Two-electron density-matrix bounds for trimethylamine (C₃H₉N), (6e, 6o)

The model geometry is C3v, with these bond lengths in Å: each C–N 1.45; C1–H1, C1–H3, C2–H5, C2–H6, C3–H7, C3–H8 1.09; C1–H2, C2–H4, C3–H9 1.10. Angles: C2–N–C1 111°, H2–C1–N 113°, H1–C1–N 109°. Dihedrals: H1–C1–N–C2 58°, C2–N–C1–H2 about −62°, H3–C1–N–C2 about 178°. H is the Coulomb Hamiltonian of 6 electrons in the 6 natural orbitals of a ¹A′ CASSCF/def2-SVP solution, with 14 inner orbitals (9 a′, 5 a″) kept full. This finite model is defined by its integrals in double precision, and its lower bounds say nothing about the continuum.

Orbitals (Cs labels; main atomic weights):
1 (a′): σ(C–H); H2/H4/H9 1s 50%, C 2p 39%
2 (a′): σ(C1–H2); C1 2p 30%, H2 1s 29%, C2/C3 2p 15%
3 (a″): σ(C2–H4, C3–H9); C2/C3 2p 45%, H4/H9 1s 44%
4 (a′): σ*(C1–H2); H2 1s 36%, C1 2p 20%, H4/H9 1s 18%
5 (a″): σ*(C2–H4, C3–H9); H4/H9 1s 54%, C2/C3 2p 29%
6 (a′): σ*(C–H); H2/H4/H9 1s 47%, C 2p 30%

The determinant Φ with occupations |222000⟩ lies at −173.1453 hartree. E is H's lowest singlet eigenvalue, in millihartree (mEh) from there, and −E will be called the correlation energy. How closely does each positivity condition bound E, and what does it forbid?

Energy bounds are rounded outwards (lower ones down, upper ones up). The gaps and percentages that follow come from the printed numbers, and are rounded down where marked ≥.

⟨H⟩ is linear in the one- and two-electron density matrices (the moments), so its minimum under conditions that every state obeys is a lower bound, here certified in interval arithmetic. The minimizing moments are called the optimum. With annihilators a, occupations n = a†a and their total N, ⟨B†B⟩ ≥ 0 for any linear combination B of monomials aa (D), a†a† (Q) or a†a (G). For aaa (T1) or a†aa (T2), the three-electron terms cancel in ⟨B†B + BB†⟩ ≥ 0. The moments are spin-invariant, and obey the sum rules ⟨X(N − 6)⟩ = ⟨XS_z⟩ = 0 for X = 1 or a†a. So the 6 electrons form 6 singlet and 9 triplet pairs, as do the 6 holes. The 204 distinct moments fill blocks of these sizes.
operators | A′ | A″
D, Q, spin 0 | 13 | 8
D, Q, spin 1 | 7 | 8
G, spin 0 | 20 | 16
G, spin 1 | 20 | 16
T1, spin 1/2 | 36 | 34
T1, spin 3/2 | 8 | 12
T2, spin 1/2 | 112 | 104
T2, spin 3/2 | 44 | 46

H couples Φ by V = 113 mEh to a function with occupations |112101⟩ that lies Δ = 2362 above it, so those two alone reach about Δ/2 − √(V² + Δ²/4) = −5.4. Full CI (95 ¹A′ functions) gives a state Ψ with the leading weights |222000⟩ 0.973, |112101⟩ 0.0040, |121011⟩ 0.0040, |202200⟩ 0.0024, |220020⟩ 0.0024, |211011⟩ 0.0019 and occupations 1.982, 1.982, 1.982, 0.018, 0.018, 0.018. Ψ proves E ≤ −48.2139 and is numerically exact, so a lower bound's gap to that is its own slack. Among cheaper upper bounds, CISD (31 functions) gives −47.37, CISDT (64 functions) gives −47.37 and CISDTQ (89 functions) gives −48.2100.

In the ladder, Pauli caps each spin orbital at one electron. An eigenvalue is the least value of a condition's mean square over B with coefficients of norm 1, and the last column has those below −10⁻⁵ of the next two conditions, at each optimum.
conditions | E ≥ | gap | gap over −E | seconds | eigenvalues
D | −1430 | 1381.7861 | 2866% | 0.02 | Q −1.5, G −2.4
D+Pauli | −1409 | 1360.7861 | 2822% | 0.02 | Q −1.0, G −1.5
DQ | −75.1 | 26.8861 | 56% | 0.03 | G −0.16, T1 −0.027
DG | −48.3385 | 0.1246 | 0.26% | 0.05 | Q −0.013, T1 −0.012
DQG | −48.2443 | 0.0304 | 0.063% | 0.07 | T1 −0.00092, T2 −0.0029
DQG+T1 | −48.2232 | 0.0093 | 0.019% | 0.1 | T2 −0.00001
DQG+T2 | −48.2143 | 0.0004 | 0.00083% | 0.4 | –
DQG+T1+T2 | −48.2143 | 0.0004 | 0.00083% | 0.5 | –

D alone lets orbital 3 [σ(C2–H4, C3–H9)] hold 2.50 electrons, and Pauli closes 1.5% of the D gap.

The D+Pauli optimum violates Q, for example on orbitals 1 [σ(C–H)], 2 [σ(C1–H2)] and 3 [σ(C2–H4, C3–H9)]. Take B₁ = a†₃↑a†₃↓ and B₂ = a†₁↑a†₂↓.
rounded mean of | Ψ | D+Pauli
B₁†B₁ = (1−n₃↑)(1−n₃↓) = 1 − n₃↑ − n₃↓ + n₃↑n₃↓ | 0.005 | −0.024
B₂†B₂ = (1−n₁↑)(1−n₂↓) = 1 − n₁↑ − n₂↓ + n₁↑n₂↓ | 0.003 | −0.149
B₁†B₂ = a₃↓a₃↑a†₁↑a†₂↓ = a†₁↑a†₂↓a₃↓a₃↑ | 0.002 | −0.485
The last column's −0.149 for B₂ is already impossible, and the cross term makes it worse. For B = B₁ + B₂, ⟨B†B⟩ = −0.024 − 0.149 − 2×0.485 = −1.143, against 0.012 in Ψ. In all, Q closes 98% of the D+Pauli gap. Imposing this 2×2 block alone gives E ≥ −1248, or 12% of the gain from Q. All of Q on these 3 orbitals gives E ≥ −119.9, or 97% of that gain.

The DQ optimum violates G, for example on orbitals 1 [σ(C–H)] and 2 [σ(C1–H2)]. Take B₁ = a†₁↑a₂↓ and B₂ = a†₂↑a₁↓.
rounded mean of | Ψ | DQ
B₁†B₁ = (1−n₁↑)n₂↓ = n₂↓ − n₁↑n₂↓ | 0.006 | −0.001
B₂†B₂ = n₁↓(1−n₂↑) = n₁↓ − n₁↓n₂↑ | 0.006 | −0.001
B₁†B₂ = a†₂↓a₁↑a†₂↑a₁↓ = −a†₂↑a†₂↓a₁↓a₁↑ | −0.003 | −0.006
The last column's −0.001 for B₁ is already impossible, and the cross term makes it worse. For B = B₁ + B₂, ⟨B†B⟩ = −0.001 − 0.001 − 2×0.006 = −0.014, against 0.006 in Ψ. In all, G closes 99.9% of the DQ gap. Imposing this 2×2 block alone gives E ≥ −73.3, or 6.7% of the gain from G. All of G on these 2 orbitals gives E ≥ −69.9, or 19% of that gain.

The DG optimum violates Q, for example on orbitals 2 [σ(C1–H2)], 3 [σ(C2–H4, C3–H9)] and 6 [σ*(C–H)]. Take B₁ = a†₆↑a†₆↓, B₂ = a†₃↑a†₃↓ and B₃ = a†₂↑a†₂↓.
rounded mean of | Ψ | DG
B₁†B₁ = (1−n₆↑)(1−n₆↓) = 1 − n₆↑ − n₆↓ + n₆↑n₆↓ | 0.985 | 0.991
B₂†B₂ = (1−n₃↑)(1−n₃↓) = 1 − n₃↑ − n₃↓ + n₃↑n₃↓ | 0.005 | 0.003
B₃†B₃ = (1−n₂↑)(1−n₂↓) = 1 − n₂↑ − n₂↓ + n₂↑n₂↓ | 0.005 | 0.003
B₁†B₂ = a₆↓a₆↑a†₃↑a†₃↓ = a†₃↑a†₃↓a₆↓a₆↑ | −0.030 | −0.053
B₁†B₃ = a₆↓a₆↑a†₂↑a†₂↓ = a†₂↑a†₂↓a₆↓a₆↑ | −0.030 | −0.053
B₂†B₃ = a₃↓a₃↑a†₂↑a†₂↓ = a†₂↑a†₂↓a₃↓a₃↑ | 0.002 | −0.004
For B = B₁ + 6B₂ + 6B₃, the last column gives ⟨B†B⟩ = 0.991 + 36×0.003 + 36×0.003 − 12×0.053 − 12×0.053 − 72×0.004 = −0.353, against 0.769 in Ψ. In all, Q closes 76% of the DG gap. Imposing this 3×3 block alone gives E ≥ −48.3376, or 1.0% of the gain from Q. All of Q on these 3 orbitals gives E ≥ −48.3376, or 1.0% of that gain.

The DQG optimum violates T1, for example on orbitals 1 [σ(C–H)], 2 [σ(C1–H2)], 3 [σ(C2–H4, C3–H9)], 4 [σ*(C1–H2)] and 5 [σ*(C2–H4, C3–H9)]. Take B₁ = a₄↓a₂↑a₁↑ and B₂ = a₅↓a₃↑a₁↑ (braces are anticommutators).
rounded mean of | Ψ | DQG
{B₁†, B₁} = n₁↑n₂↑n₄↓ + (1−n₁↑)(1−n₂↑)(1−n₄↓) = 1 − n₁↑ − n₂↑ − n₄↓ + n₁↑n₂↑ + n₁↑n₄↓ + n₂↑n₄↓ | 0.00155 | 0.00122
{B₂†, B₂} = n₁↑n₃↑n₅↓ + (1−n₁↑)(1−n₃↑)(1−n₅↓) | 0.00155 | 0.00122
{B₁†, B₂} = [n₁↑ + (1−n₁↑)]a†₂↑a†₄↓a₅↓a₃↑ = a†₂↑a†₄↓a₅↓a₃↑ | 0.00152 | 0.00153
In the last column the cross term's size exceeds the Cauchy–Schwarz limit √(0.00122×0.00122) = 0.00122. For B = B₁ − B₂, ⟨B†B + BB†⟩ = 0.00122 + 0.00122 − 2×0.00153 = −0.00062, against 0.00006 in Ψ. In all, T1 closes 69% of the DQG gap. Imposing this 2×2 block alone gains next to nothing. All of T1 on these 5 orbitals gives E ≥ −48.2416, or 13% of the gain from T1.

The DQG optimum violates T2, for example on orbitals 1 [σ(C–H)] and 2 [σ(C1–H2)]. Take B₁ = a†₂↓a₂↑a₁↑ and B₂ = a†₁↓a₂↑a₁↑.
rounded mean of | Ψ | DQG
{B₁†, B₁} = n₁↑n₂↑(1−n₂↓) + (1−n₁↑)(1−n₂↑)n₂↓ = n₂↓ + n₁↑n₂↑ − n₁↑n₂↓ − n₂↑n₂↓ | 0.00155 | 0.00178
{B₂†, B₂} = n₁↑(1−n₁↓)n₂↑ + (1−n₁↑)n₁↓(1−n₂↑) | 0.00296 | 0.00162
{B₁†, B₂} = −[n₁↑n₂↑ − (1−n₁↑)(1−n₂↑)]a†₁↓a₂↓ = (1 − n₁↑ − n₂↑)a†₁↓a₂↓ | 0.00211 | 0.00200
In the last column the cross term's size exceeds the Cauchy–Schwarz limit √(0.00178×0.00162) = 0.00170. For B = B₁ − B₂, ⟨B†B + BB†⟩ = 0.00178 + 0.00162 − 2×0.00200 = −0.00060, against 0.00029 in Ψ. In all, T2 closes 99% of the DQG gap. Imposing this 2×2 block alone gains next to nothing. All of T2 on these 2 orbitals gives E ≥ −48.2441, or 0.7% of the gain from T2.

T2 closes 96% of the DQG+T1 gap. Its eigenvalue −0.00001 at that optimum belongs to B = 0.24 n₁↑a₆↑ − 0.22 a†₁↓a₆↓a₁↑ − 0.19 n₆↑a₁↑ − 0.18 a†₂↑a₄↑a₁↑ + 0.18 a†₃↑a₅↑a₁↑ + …

The optima's moments, here and above, are uncertified. In this selection, n with no arrow counts both spins, and S is an orbital's spin.
rounded mean of | Ψ | DQG+T1+T2 | DQG+T1 | DQG | DQ
n₁, n₂, n₃ | 1.982 | 1.982 | 1.982 | 1.982 | 1.981
n₄, n₅, n₆ | 0.018 | 0.018 | 0.018 | 0.018 | 0.019
a†₄↑a†₄↓a₂↓a₂↑ | −0.050 | −0.050 | −0.050 | −0.050 | −0.079
a†₆↑a†₆↓a₁↓a₁↑ | −0.032 | −0.032 | −0.032 | −0.032 | −0.062
a†₆↑a†₆↓a₂↓a₂↑ | −0.030 | −0.030 | −0.031 | −0.033 | −0.037
S₄·S₆ | −0.004 | −0.004 | −0.004 | −0.004 | −0.002

So −48.2143 ≤ E ≤ −48.2139. CISD provably holds at least 47.37/48.2443 ≥ 98.1% of the correlation energy by DQG, and 47.37/48.2143 ≥ 98.2% by DQG+T1+T2.